Bound states of a waveguide link with two leads

· · · ↑
A B C D
· · · ↓

A to D are unit squares. Each arrow continues its row or column to infinity. With hard walls, bound the eigenvalues λₙ of −∇² below the continuum.

Bounds are rounded outwards (lower ones down, upper ones up). Gaps and binding energies come from the printed numbers.

The leads are 1 wide, so the continuum's edge is π² = 9.869604. Cutting off the leads and separating these pieces, with Neumann conditions on all sides that aren't entirely wall, can only lower any level that lies below the edge:

piece | size | hard on | levels/π²
ABC | 3×1 | left, bottom, top | too high: (1/6)² + 1 = 37/36
D | 1×1 | right | (1/2)² + 0 = 1/4; too high: (1/2)² + 1 = 5/4

With one value below 1, at most one level lies there. Hard walls around ABCD give 17/16, too high to show binding.

Cut each lead off. A hard wall at the cut raises the levels. A Robin wall with the coefficient κ = √(t − ε), where t is that lead's threshold, can only lower any level that lies below the energy ε. With ε at the edge, finite elements (Lehmann–Goerisch from below, Ritz from above) bracket the count:

lead kept, in widths | Robin levels ≥ | hard levels ≤ | count | time
0 | 6.158, 10.92 | 10.49 | 0 to 1 | 0.2 s
1/2 | 7.571, 10.88 | 8.504, 11.05 | 1 | 0.3 s
3/2 | 7.912, 10.44 | 7.967, 10.93 | 1 | 0.4 s

Putting ε at the level gives the lower bound below, and trial tails that decay at the rate κ give the upper one. Binding is the edge minus the upper bound.

n | κ | lower | upper | binding/edge | gap/binding
1 | 1.389 | 7.93905 | 7.93917 | 19.6% | 0.0062%

So exactly one level lies below the edge. The maps give the trial probabilities in percent (uncertified).

n = 1, with 22% in the leads:
<1  1 17 60